A characteristic polynomial for hard-core bosons on a graph of six sites and twelve bonds

The bonds ⟨ij⟩ are 1–2, 1–3, 1–4, 2–3, 2–4, 2–5, 2–6, 3–4, 3–5, 3–6, 4–5, 4–6. N bosons, at most one to a site, have H = Σ [V nᵢnⱼ − t(bᵢ†bⱼ + bⱼ†bᵢ)]. Enclose the lowest eigenvalue E₀ for
  (a) N = 4; t = 2; V = −1
  (b) N = 4; t = 2 on 2–3, 2–4, 3–4 and 1 elsewhere; V = 6 on 2–3, 2–4, 3–4 and 4 elsewhere
  (c) N = 4; t = 1; V = 1
  (d) N = 4; t = 2 on 2–3, 2–4, 3–4 and 3 elsewhere; V = −4

Bounds are rounded outwards (lower ones down, upper ones up). Percentages come from the rounded numbers as printed.

(a) No off-diagonal element is positive, so by Perron–Frobenius some ground state is nonnegative and has every symmetry. Up to the site permutations (1 5 6), (1 5), (2 3) and (2 4), the amplitudes (with their weights) are ψ₁ on 111100 (3), ψ₂ on 111010 (9), ψ₃ on 110011 (3). The weight w counts the configurations that share an amplitude. H is symmetric for the squared norm Σ wψ², and ⟨H⟩ = Σ wψ(Hψ)/Σ wψ². On the amplitudes, H acts as
  (Hψ)₁ = −6ψ₁ − 12ψ₂
  (Hψ)₂ = −4ψ₁ − 9ψ₂ − 4ψ₃
  (Hψ)₃ = −12ψ₂ − 7ψ₃
The sums of the principal minors, size by size, are −6 − 9 − 7 = −22; 6 + 42 + 15 = 63; 246. So q(x) = det(x − H) = x³ + 22x² + 63x − 246.

Expand about a whole number just below the spectrum: q(−18 + u) = u³ − 32u² + 243u − 84. The roots u are real because H is Hermitian, and positive because the signs alternate. With cₖ the coefficient of uᵏ, Σ 1/u = −c₁/c₀ and Σ 1/u² = (c₁² − 2c₀c₂)/c₀², and each sum exceeds the term of the lowest root. Σ 1/u = 81/28 gives E₀ ≥ −17.6544 (Newton's step), and Σ 1/u² = (243² − 2·84·32)/84² gives E₀ ≥ −18 + 84/√53673 ≥ −17.6375. The quotient of the sums is a weighted mean of the roots, so E₀ ≤ −18 + 243·84/53673 ≤ −17.6196. The trial state ψ = (5, 5, 6) has Hψ = (−90, −89, −102) and ⟨H⟩ = (−1350 − 4005 − 1836)/(75 + 225 + 108) = −141/8 = −17.625.

Hence −17.6375 ≤ E₀ ≤ −17.625, a gap of 0.11% of the trial energy's depth below the best unsymmetrized configuration (at −6). Numerically (uncertified) E₀ ≈ −17.6372, so the upper bound has 98% of the slack.

(b) Now
  (Hψ)₁ = 30ψ₁ − 6ψ₂
  (Hψ)₂ = −2ψ₁ + 18ψ₂ − 2ψ₃
  (Hψ)₃ = −6ψ₂ + 8ψ₃
The minors add to 30 + 18 + 8 = 56; 528 + 240 + 132 = 900; 3864. So q(x) = x³ − 56x² + 900x − 3864.

Now q(6 + u) = u³ − 38u² + 336u − 264. Σ 1/u = 14/11 gives E₀ ≥ 6.7857, and Σ 1/u² = (336² − 2·264·38)/264² gives E₀ ≥ 6 + 264/√92832 ≥ 6.8664. Their quotient gives E₀ ≤ 6 + 336·264/92832 ≤ 6.9556. The trial state ψ = (1, 2, 11) has Hψ = (18, 12, 76) and ⟨H⟩ = (54 + 216 + 2508)/(3 + 36 + 363) = 463/67 ≤ 6.9105.

Hence 6.8664 ≤ E₀ ≤ 6.9105, a gap of 0.87% of the trial energy's depth below the best unsymmetrized configuration (at 12). Numerically E₀ ≈ 6.8692, so the upper bound has 94% of the slack.

(c) Now
  (Hψ)₁ = 6ψ₁ − 6ψ₂
  (Hψ)₂ = −2ψ₁ + 3ψ₂ − 2ψ₃
  (Hψ)₃ = −6ψ₂ + ψ₃
The minors add to 6 + 3 + 1 = 10; 6 + 6 − 9 = 3; −66. So q(x) = x³ − 10x² + 3x + 66.

Now q(−3 + u) = u³ − 19u² + 90u − 60. Σ 1/u = 3/2 gives E₀ ≥ −2.3334, and Σ 1/u² = (90² − 2·60·19)/60² gives E₀ ≥ −3 + 60/√5820 ≥ −2.2136. Their quotient gives E₀ ≤ −3 + 90·60/5820 ≤ −2.0721. The trial state ψ = (3, 4, 7) has Hψ = (−6, −8, −17) and ⟨H⟩ = (−54 − 288 − 357)/(27 + 144 + 147) = −233/106 ≤ −2.1981.

Hence −2.2136 ≤ E₀ ≤ −2.1981, a gap of 0.30% of the trial energy's depth below the best unsymmetrized configuration (at 3). Numerically E₀ ≈ −2.2057, so the lower bound has 51% of the slack.

(d) Now
  (Hψ)₁ = −24ψ₁ − 18ψ₂
  (Hψ)₂ = −6ψ₁ − 24ψ₂ − 6ψ₃
  (Hψ)₃ = −18ψ₂ − 16ψ₃
The minors add to −24 − 24 − 16 = −64; 468 + 384 + 276 = 1128; −4896. So q(x) = x³ + 64x² + 1128x + 4896.

Now q(−38 + u) = u³ − 50u² + 596u − 424. Σ 1/u = 149/106 gives E₀ ≥ −37.2886, and Σ 1/u² = (596² − 2·424·50)/424² gives E₀ ≥ −38 + 424/√312816 ≥ −37.2420. Their quotient gives E₀ ≤ −38 + 596·424/312816 ≤ −37.1921. The trial state ψ = (7, 5, 4) has Hψ = (−258, −186, −154) and ⟨H⟩ = (−5418 − 8370 − 1848)/(147 + 225 + 48) = −1303/35 ≤ −37.2285.

Hence −37.2420 ≤ E₀ ≤ −37.2285, a gap of 0.10% of the trial energy's depth below the best unsymmetrized configuration (at −24). Numerically E₀ ≈ −37.2410, so the upper bound has 93% of the slack.